Which excitation classes a density-matrix bound needs: hypofluorous acid (HOF), (12e, 8o)

The model geometry is Cs, with these bond lengths in Å: O–F 1.40; O–H 0.97. Angle: H–O–F 99°. H is the Coulomb Hamiltonian of 12 electrons in the 8 natural orbitals of a ¹A′ CASSCF/cc-pVDZ solution, with 3 inner orbitals (2 a′, 1 a″) kept full. This finite model is defined by its integrals in double precision, and its lower bounds say nothing about the continuum.

Orbitals (Cs labels; main atomic weights):
1 (a′): F 2p
2 (a′): F 2s
3 (a″): π*(O–F); O 2p 81%, F 2p 19%
4 (a′): on O; O 2s 76%, O 2p 10%
5 (a′): σ(O–H); O 2p 67%, H 1s 28%
6 (a′): σ(O–F); F 2p 56%, O 2p 42%
7 (a′): σ*(O–F); O 2p 51%, F 2p 39%
8 (a′): σ*(O–H); H 1s 60%, O 2p 22%, non-valence 10%

The determinant Φ with occupations |22222200⟩ lies at −174.7439 hartree. E is H's lowest singlet eigenvalue, in millihartree (mEh) from there, and −E will be called the correlation energy. If operators are sorted by whether each index is filled or empty in Φ, which classes tighten the lower bound?

Energy bounds are rounded outwards (lower ones down, upper ones up). The gaps and percentages that follow come from the printed numbers.

⟨H⟩ is linear in the one- and two-electron density matrices (the moments), so its minimum under conditions that every state obeys is a lower bound, here certified in interval arithmetic. The minimizing moments are called the optimum. With annihilators a, occupations n = a†a and their total N, ⟨B†B⟩ ≥ 0 for any linear combination B of monomials aa (D), a†a† (Q) or a†a (G). For aaa (T1) or a†aa (T2), the three-electron terms cancel in ⟨B†B + BB†⟩ ≥ 0. The moments are spin-invariant, and obey the sum rules ⟨X(N − 12)⟩ = ⟨XS_z⟩ = 0 for X = 1 or a†a.

Full CI (224 ¹A′ functions) gives a state Ψ with the leading weights |22222200⟩ 0.948, |22222020⟩ 0.036, |22220202⟩ 0.0094, |22221111⟩ 0.0031, |22202220⟩ 0.00079, |22022220⟩ 0.00078 and occupations 2.000, 1.999, 1.998, 1.997, 1.976, 1.923, 0.082, 0.024. Ψ proves E ≤ −87.7621 and is numerically exact, so a lower bound's gap to that is its own slack. DQG gives E ≥ −90.85 in 0.5 s, a gap of 3.0879 mEh, or 3.5% of the correlation energy.

Write o for an annihilator on the filled orbitals 1, 2, 3, 4, 5 and 6, and v for one on the empty 7 and 8. The column Φ has ⟨B†B⟩, or ⟨B†B + BB†⟩, in Φ for a monomial B on distinct spin orbitals. Moments are uncertified. Barring one class of monomials from the B of DQG gives:
class | monomials | Φ | E ≥ without it | factor on the gap
oo (D) | C(12,2) = 66 | 1 | −91.75 | ×1.29
ov (D) | 12×4 = 48 | 0 | −90.93 | ×1.03
vv (D) | C(4,2) = 6 | 0 | −91.75 | ×1.29
o†o† (Q) | C(12,2) = 66 | 0 | −110.1 | ×7.23
o†v† (Q) | 12×4 = 48 | 0 | −96.15 | ×2.72
v†v† (Q) | C(4,2) = 6 | 1 | −102.61 | ×4.81
o†o (G) | 12×12 = 144 | 0 | −96.14 | ×2.71
o†v (G) | 12×4 = 48 | 0 | −184.5 | ×31.3
v†o (G) | 4×12 = 48 | 1 | −183.5 | ×31.0
v†v (G) | 4×4 = 16 | 0 | −94.47 | ×2.17

Without oo, the optimum violates D, for example on orbitals 6 [σ(O–F)], 7 [σ*(O–F)] and 8 [σ*(O–H)]. Take B₁ = a₆↓a₆↑, B₂ = a₇↓a₇↑ and B₃ = a₈↓a₈↑.
rounded mean of | Ψ | optimum
B₁†B₁ = n₆↑n₆↓ | 0.960 | 0.959
B₂†B₂ = n₇↑n₇↓ | 0.039 | 0.040
B₃†B₃ = n₈↑n₈↓ | 0.010 | 0.010
B₁†B₂ = a†₆↑a†₆↓a₇↓a₇↑ | −0.187 | −0.190
B₁†B₃ = a†₆↑a†₆↓a₈↓a₈↑ | −0.003 | −0.020
B₂†B₃ = a†₇↑a†₇↓a₈↓a₈↑ | 0.002 | −0.008
For B = B₁ + 4B₂ + 3B₃, the last column gives ⟨B†B⟩ = 0.959 + 16×0.040 + 9×0.010 − 8×0.190 − 6×0.020 − 24×0.008 = −0.143, against 0.208 in Ψ.

Without o†o†, the optimum violates Q, for example on orbitals 3 [π*(O–F)], 6 [σ(O–F)] and 7 [σ*(O–F)]. Take B₁ = a†₇↑a†₇↓, B₂ = a†₆↑a†₆↓ and B₃ = a†₃↑a†₃↓.
rounded mean of | Ψ | optimum
B₁†B₁ = (1−n₇↑)(1−n₇↓) = 1 − n₇↑ − n₇↓ + n₇↑n₇↓ | 0.957 | 0.929
B₂†B₂ = (1−n₆↑)(1−n₆↓) = 1 − n₆↑ − n₆↓ + n₆↑n₆↓ | 0.037 | 0.039
B₃†B₃ = (1−n₃↑)(1−n₃↓) = 1 − n₃↑ − n₃↓ + n₃↑n₃↓ | 0.001 | −0.004
B₁†B₂ = a₇↓a₇↑a†₆↑a†₆↓ = a†₆↑a†₆↓a₇↓a₇↑ | −0.187 | −0.204
B₁†B₃ = a₇↓a₇↑a†₃↑a†₃↓ = a†₃↑a†₃↓a₇↓a₇↑ | −0.028 | −0.081
B₂†B₃ = a₆↓a₆↑a†₃↑a†₃↓ = a†₃↑a†₃↓a₆↓a₆↑ | 0.005 | −0.012
The last column's −0.004 for B₃ is already impossible, and the cross terms make it worse. For B = B₁ + 3B₂ + 3B₃, ⟨B†B⟩ = 0.929 + 9×0.039 − 9×0.004 − 6×0.204 − 6×0.081 − 18×0.012 = −0.682, against 0.099 in Ψ.

Without o†v, the optimum violates G, for example on orbitals 5 [σ(O–H)], 6 [σ(O–F)], 7 [σ*(O–F)] and 8 [σ*(O–H)]. Take B₁ = a†₈↓a₅↓, B₂ = a†₇↑a₆↑ and B₃ = a†₅↑a₈↑.
rounded mean of | Ψ | optimum
B₁†B₁ = n₅↓(1−n₈↓) = n₅↓ − n₅↓n₈↓ | 0.988 | 0.949
B₂†B₂ = n₆↑(1−n₇↑) = n₆↑ − n₆↑n₇↑ | 0.959 | 0.946
B₃†B₃ = (1−n₅↑)n₈↑ = n₈↑ − n₅↑n₈↑ | 0.011 | 0.050
B₁†B₂ = a†₅↓a₈↓a†₇↑a₆↑ = −a†₅↓a†₇↑a₈↓a₆↑ | −0.006 | 0.000
B₁†B₃ = a†₅↓a₈↓a†₅↑a₈↑ = a†₅↑a†₅↓a₈↓a₈↑ | −0.099 | −0.217
B₂†B₃ = a†₆↑a₇↑a†₅↑a₈↑ = −a†₅↑a†₆↑a₈↑a₇↑ | 0.020 | 0.217
For B = B₁ − B₂ + 4B₃, the last column gives ⟨B†B⟩ = 0.949 + 0.946 + 16×0.050 − 2×0.000 − 8×0.217 − 8×0.217 = −0.777, against 1.183 in Ψ.

Now add one three-index class to DQG. An eigenvalue is the least value of a condition's mean square over B with coefficients of norm 1, here at the DQG optimum (– if above −10⁻⁵).
class | monomials | Φ | eigenvalue | E ≥ | gap closed
ooo (T1) | C(12,3) = 220 | 1 | – | −90.85 | 0%
oov (T1) | C(12,2)×4 = 264 | 0 | −0.0017 | −90.31 | 17%
ovv (T1) | 12×C(4,2) = 72 | 0 | −0.00097 | −90.75 | 3.2%
vvv (T1) | C(4,3) = 4 | 1 | – | −90.85 | 0%
o†oo (T2) | 12×C(12,2) = 792 | 0 | −0.00031 | −90.74 | 3.6%
o†ov (T2) | 12×12×4 = 576 | 0 | −0.0025 | −89.631 | 39%
o†vv (T2) | 12×C(4,2) = 72 | 1 | – | −90.85 | 0%
v†oo (T2) | 4×C(12,2) = 264 | 1 | – | −90.85 | 0%
v†ov (T2) | 4×12×4 = 192 | 0 | −0.0021 | −90.21 | 21%
v†vv (T2) | 4×C(4,2) = 24 | 0 | – | −90.85 | 0%

Within o†ov, the DQG optimum violates T2, for example on orbitals 5 [σ(O–H)], 6 [σ(O–F)], 7 [σ*(O–F)] and 8 [σ*(O–H)]. Take B₁ = a†₆↓a₇↑a₅↑ and B₂ = a†₅↓a₈↑a₅↑ (braces are anticommutators).
rounded mean of | Ψ | DQG
{B₁†, B₁} = n₅↑(1−n₆↓)n₇↑ + (1−n₅↑)n₆↓(1−n₇↑) = n₆↓ − n₅↑n₆↓ + n₅↑n₇↑ − n₆↓n₇↑ | 0.0459 | 0.0442
{B₂†, B₂} = n₅↑(1−n₅↓)n₈↑ + (1−n₅↑)n₅↓(1−n₈↑) | 0.0004 | 0.0002
{B₁†, B₂} = −[n₅↑ + (1−n₅↑)]a†₅↓a†₇↑a₈↑a₆↓ = −a†₅↓a†₇↑a₈↑a₆↓ | −0.0034 | −0.0071
In the last column the cross term's size exceeds the Cauchy–Schwarz limit √(0.0442×0.0002) = 0.0030. For B = B₁ + 4B₂, ⟨B†B + BB†⟩ = 0.0442 + 16×0.0002 − 8×0.0071 = −0.0094, against 0.0251 in Ψ. Alone, this 2×2 block gives E ≥ −90.61, closing 7.8% of the gap.

Two classes in the same B also bring their cross terms. The best six of the 21 pairs within T1 or T2:
pair | their separate shares | E ≥ | gap closed
o†ov with v†oo | 39% and 0% | −88.972 | 61%
o†ov with v†ov | 39% and 21% | −89.042 | 59%
o†oo with v†ov | 3.6% and 21% | −89.302 | 50%
o†oo with o†ov | 3.6% and 39% | −89.402 | 47%
o†ov with v†vv | 39% and 0% | −89.532 | 43%
o†ov with o†vv | 39% and 0% | −89.630 | 40%

Across o†ov and v†oo, the DQG optimum violates T2, for example on orbitals 5 [σ(O–H)], 6 [σ(O–F)], 7 [σ*(O–F)] and 8 [σ*(O–H)]. Take B₁ = a†₈↓a₆↑a₅↑, B₂ = a†₅↓a₇↑a₅↑ and B₃ = a†₆↓a₈↑a₅↑.
rounded mean of | Ψ | DQG
{B₁†, B₁} = n₅↑n₆↑(1−n₈↓) + (1−n₅↑)(1−n₆↑)n₈↓ = n₈↓ + n₅↑n₆↑ − n₅↑n₈↓ − n₆↑n₈↓ | 0.9502 | 0.9517
{B₂†, B₂} = n₅↑(1−n₅↓)n₇↑ + (1−n₅↑)n₅↓(1−n₇↑) | 0.0023 | 0.0024
{B₃†, B₃} = n₅↑(1−n₆↓)n₈↑ + (1−n₅↑)n₆↓(1−n₈↑) | 0.0002 | 0.0001
{B₁†, B₂} = [n₅↑ + (1−n₅↑)]a†₅↓a†₆↑a₈↓a₇↑ = a†₅↓a†₆↑a₈↓a₇↑ | −0.0314 | −0.0395
{B₁†, B₃} = −[n₅↑ + (1−n₅↑)]a†₆↑a†₆↓a₈↓a₈↑ = −a†₆↑a†₆↓a₈↓a₈↑ | 0.0035 | −0.0103
{B₂†, B₃} = −[n₅↑ + (1−n₅↑)]a†₆↓a†₇↑a₈↑a₅↓ = −a†₆↓a†₇↑a₈↑a₅↓ | −0.0004 | −0.0010
For B = B₁ + 11B₂ + 15B₃, the last column gives ⟨B†B + BB†⟩ = 0.9517 + 121×0.0024 + 225×0.0001 − 22×0.0395 − 30×0.0103 − 330×0.0010 = −0.2434, against 0.5557 in Ψ. Alone, this 3×3 block gives E ≥ −90.77, closing 2.6% of the gap.

Across o†ov and v†ov, the DQG optimum violates T2, for example on orbitals 5 [σ(O–H)], 6 [σ(O–F)], 7 [σ*(O–F)] and 8 [σ*(O–H)]. Take B₁ = a†₆↑a₈↑a₅↑ and B₂ = a†₇↓a₈↑a₅↓.
rounded mean of | Ψ | DQG
{B₁†, B₁} = n₅↑(1−n₆↑)n₈↑ + (1−n₅↑)n₆↑(1−n₈↑) = n₆↑ − n₅↑n₆↑ + n₅↑n₈↑ − n₆↑n₈↑ | 0.00058 | 0.00035
{B₂†, B₂} = n₅↓(1−n₇↓)n₈↑ + (1−n₅↓)n₇↓(1−n₈↑) | 0.00133 | 0.00028
{B₁†, B₂} = −[n₈↑ + (1−n₈↑)]a†₅↑a†₇↓a₆↑a₅↓ = −a†₅↑a†₇↓a₆↑a₅↓ | 0.00008 | 0.00047
In the last column the cross term's size exceeds the Cauchy–Schwarz limit √(0.00035×0.00028) = 0.00031. For B = B₁ − B₂, ⟨B†B + BB†⟩ = 0.00035 + 0.00028 − 2×0.00047 = −0.00031, against 0.00175 in Ψ. Alone, this 2×2 block gains next to nothing.

From the best pair, classes are added according to the eigenvalue that they expose at the last optimum.
added | eigenvalue | spin-adapted operators | E ≥ | gap over −E | DQG gap closed | seconds
o†ov, v†oo | −0.0030 | 318 | −88.972 | 1.4% | 61% | 1.2
v†ov | −0.0015 | 390 | −88.271 | 0.58% | 84% | 1.8
v†vv | −0.00016 | 400 | −88.125 | 0.41% | 88% | 2.0
o†oo | −0.00012 | 706 | −87.9054 | 0.16% | 95% | 6.0
o†vv | −0.00005 | 736 | −87.8174 | 0.063% | 98% | 7.0
ooo, oov, ovv, vvv | not calculated | 960 | −87.8171 | 0.063% | 98% | 6.8

With 33% of the operators, o†ov and v†oo bring 62% of what all of T1 and T2 bring.